Bounds from closed walks for the attractive Hubbard model on a two-dimensional net with 10-rings and four sites per cell at n = 1

Spin-½ electrons move on an infinite two-dimensional lattice with sites A, B, C and D in each cell. Each cell's bonds, with the far end's cell offset in brackets, are of three types:
  α: A–C, C–D
  β: B–D, B–A(1,1)
  γ: B–B(1,0)
Coordination numbers are 2 for A, C and D, and 4 for B.

  H = −Σ_bonds t T_ij + Σ_sites U d_i,

with T_ij = Σ_σ (c†_iσ c_jσ + h.c.), n_i = n_i↑ + n_i↓ and d_i = n_i↑ n_i↓. Here t = 1 and U = −4. There is n = 1 electron per site, and e is the ground-state energy per site. What do closed walks prove about e and ⟨d⟩?

Bounds are rounded outwards (lower ones down, upper ones up). Gaps come from the printed bounds, as does the percentage after “at least”, which is rounded down.

The Langer–Mattis bound. The lattice is bipartite, so averaging over particle–hole conjugation makes every ⟨n_iσ⟩ = ½. Then b_iσ = (2n_i,−σ − 1)c_iσ has {b, b†} = 1 and ⟨{c, b†}⟩ = 0, so c and b obey Pauli's principle as two orbitals would. Since d = (c†b + b†c)/4 + n_σ/2, H is quadratic in them apart from U/4 per site, and a level ε of the hopping matrix gives the block [[ε, −0.5], [−0.5, 0]] for each spin. Filling the negative levels gives
  e ≥ −1 − avg √(ε² + 1),
where avg is the mean over that matrix's spectrum. The Fermi sea in a staggered potential ±Δ, averaged over its sign, has ⟨d_i⟩ = ¼ + m_i², m_i being its staggered shift of ⟨n_i↑⟩. With |U|m² ≥ 2Δm − Δ²/|U|,
  e ≤ −1 + Δ²/4 − avg √(ε² + Δ²).

At wave vector k the levels solve ε⁴ + (2 cos k₁)ε³ − 4ε² − (4 cos k₁)ε + 2 − 2 cos(k₁ + k₂) = 0. Let w count the walks of j steps to each site. Then Σw², averaged over the start, is M_2j = avg ε^2j.
  From A (and likewise D), by j:
    1: 1 on B(−1,−1), C. Σw² = 2.
    2: 2 on A; 1 on B(−2,−1), D(−1,−1), B(0,−1), D. Σw² = 8.
    3: 5 on B(−1,−1); 3 on C; 1 on B(−3,−1), D(−2,−1), C(−1,−1), A(−1,0), D(0,−1), B, B(1,−1), A(1,0). Σw² = 42.
    4: 8 on B(−2,−1), B(0,−1), A; 6 on D(−1,−1); 4 on D; 1 on B(−4,−1), D(−3,−1), C(−2,−1), A(−2,0), A(−1,−1), B(−1,0), C(−1,0), C(0,−1), D(1,−1), B(1,0), C(1,0), A(1,1), B(2,−1), A(2,0). Σw² = 258.
    5: 30 on B(−1,−1); 12 on C; 11 on B(−3,−1), B(1,−1); 9 on 4 sites; 7 on C(−1,−1), B; 2 on D(−1,0), D(1,0); 1 on 18 sites. Σw² = 1734.
  From B, by j:
    1: 1 on B(−1,0), D, B(1,0), A(1,1). Σw² = 4.
    2: 4 on B; 1 on B(−2,0), D(−1,0), C, A(0,1), D(1,0), C(1,1), B(2,0), A(2,1). Σw² = 24.
    3: 7 on B(−1,0), B(1,0); 5 on D, A(1,1); 1 on B(−3,0), D(−2,0), C(−1,0), A(−1,1), A, C(0,1), C(1,0), D(1,1), D(2,0), C(2,1), B(3,0), A(3,1). Σw² = 160.
    4: 24 on B; 10 on B(−2,0), B(2,0); 8 on 4 sites; 6 on C, C(1,1); 1 on 16 sites. Σw² = 1120.
    5: 50 on B(−1,0), B(1,0); 30 on D, A(1,1); 13 on B(−3,0), B(3,0); 11 on 4 sites; 9 on 4 sites; 7 on A, D(1,1); 2 on 4 sites; 1 on 16 sites. Σw² = 8076.
  From C, by j:
    1: 1 on A, D. Σw² = 2.
    2: 2 on C; 1 on B(−1,−1), B. Σw² = 6.
    3: 3 on A, D; 1 on B(−2,−1), D(−1,−1), B(−1,0), B(0,−1), B(1,0), A(1,1). Σw² = 24.
    4: 6 on B(−1,−1), B, C; 1 on B(−3,−1), D(−2,−1), B(−2,0), C(−1,−1), A(−1,0), D(−1,0), D(0,−1), A(0,1), B(1,−1), A(1,0), D(1,0), C(1,1), B(2,0), A(2,1). Σw² = 122.
    5: 12 on A, D; 9 on 4 sites; 7 on D(−1,−1), A(1,1); 2 on C(−1,0), C(1,0); 1 on 18 sites. Σw² = 736.
    6: 37 on B(−1,−1), B; 24 on C; 12 on 4 sites; 11 on 4 sites; 10 on 4 sites; 8 on C(−1,−1), C(1,1); 2 on C(−2,0), C(2,0); 1 on 22 sites. Σw² = 4932.
Carried on to j = 6, this gives M_2 = (2 × 2 + 4 + 2)/4 = 2.5, M_4 = (2 × 8 + 24 + 6)/4 = 11.5, M_6 = (2 × 42 + 160 + 24)/4 = 67, M_8 = (2 × 258 + 1120 + 122)/4 = 439.5, M_10 = 3070 and M_12 = 22225.

In x = ε², the square root has negative even derivatives and positive odd ones. So Gauss's quadrature overestimates its mean, and Radau's, with an extra node at x = 0, underestimates it.
  One Gauss node, at M_2: e ≥ −1 − √(2.5 + 1) ≥ −2.8709.
  One Radau node, at M_4/M_2 = 4.6 with weight M_2²/M_4 = 25/46, and Δ = 1.5: −1 + 0.5625 − (21/46) × 1.5 − (25/46)√(4.6 + 2.25) gives e ≤ −2.5447.
More nodes are zeros of the orthogonal polynomials P_(j+1) = εP_j − a_j P_(j−1), with a_j = 2.5, 2.1, 94/35, 2000/987, 102109/56400, ≈2.1118. Numbers marked ≈ are rounded from exact fractions, which the later steps use. Each sum is of weight × square root, and its bound is certified from unrounded values.
  Gauss, to M_6: 7x² − 51x + 47 = 0 at 1.08236 and 6.20335; 0.72317 × 1.44304 + 0.27683 × 2.68391 ≈ 1.78655, so e ≥ −2.7866.
  Radau, to M_8, Δ = 1.49: 141x² − 1313x + 2261 = 0 at 2.28050 and 7.03156; 0.26537 × 1.49000 + 0.56105 × 2.12146 + 0.17358 × 3.04165 ≈ 2.11362, so e ≤ −2.5585.
  Gauss, to M_10: 1200x³ − 13347x² + 35071x − 14587 = 0 at 0.51059, 3.22133 and 7.39058; 0.47066 × 1.22906 + 0.39634 × 2.05459 + 0.13300 × 2.89665 ≈ 1.77804, so e ≥ −2.7781.
  Radau, to M_12, Δ = 1.48: 14587x³ − 193049x² + 713176x − 671291 = 0 at 1.44431, 4.19550 and 7.59451; 0.19527 × 1.48000 + 0.45305 × 1.90649 + 0.24276 × 2.52703 + 0.10892 × 3.12808 ≈ 2.10691, so e ≤ −2.5593.
Walks of 16 steps give −2.7771 ≤ e ≤ −2.5593, and of 24 or 32 steps give −2.7768 ≤ e ≤ −2.5593, in <0.1 s. By Radau's rule the lower formula is at most −2.7767.

Anderson's bound instead spreads one cell of H − μN over equivalent terms of an operator h on the sites B00 B10 C10 D10 B20 A21, numbered from 1, and takes its lowest level over all particle numbers. Sites are named by position, so B10 is site B of cell (1,0). The best weights, at μ = −2, round to
  h = −2 T_34 − 1.61 T_24 − 0.39 T_26 − (T_12 + T_25)/2 − 8 d_4 − 4 d_2 − 4 d_3 + 4 n_4 + 2 n_2 + 2 n_3.
With 0, 1, 2, … electrons the lowest levels are about 0.00, −0.43, −2.69, −2.94, −3.482, −3.482, −3.482, −3.482, −3.482, −2.94, −2.69, −0.43, 0.00. The proved minimum gives e ≥ [−3.4816 − 2 × 4]/4 = −2.8704.
Below, U varies, and the best bounds' gap is relative to U/2 minus the upper bound.
U | Langer–Mattis | cluster | upper bound | gap
−1 | −1.6719 | −1.8832 | −1.6281 | 3.9%
−2 | −2.0092 | −2.1818 | −1.8902 | 13%
−4 | −2.7768 | −2.8704 | −2.5593 | 39%
−8 | −4.5135 | −4.5200 | −4.3029 | 70%
−16 | −8.2934 | −8.2688 | −8.1548 | 74%
The cluster is better at U = −16. At large |U| the two formulas tend to U/2 − 5/|U| and U/2 − 2.5/|U|.

At U = −4, a matrix-product state of bond dimension 120 on independent strips improves the upper bound to −2.6116, so at least 24% of the gap between the two 32-step bounds lies on the upper side. Thus −2.7768 ≤ e ≤ −2.6116. The lower bound comes from walks of 32 steps, by a separate certificate that is not shown. Since e is concave in U with slope ⟨d⟩, the chord to U = −1 gives ⟨d⟩ ≥ (−1.6719 + 2.6116)/3 ≥ 0.313, and that to U = −16 gives ⟨d⟩ ≤ (−2.6116 + 8.2688)/12 ≤ 0.472. Uncertified, the lower formula's slope is 0.407, and the best trial state has 0.397.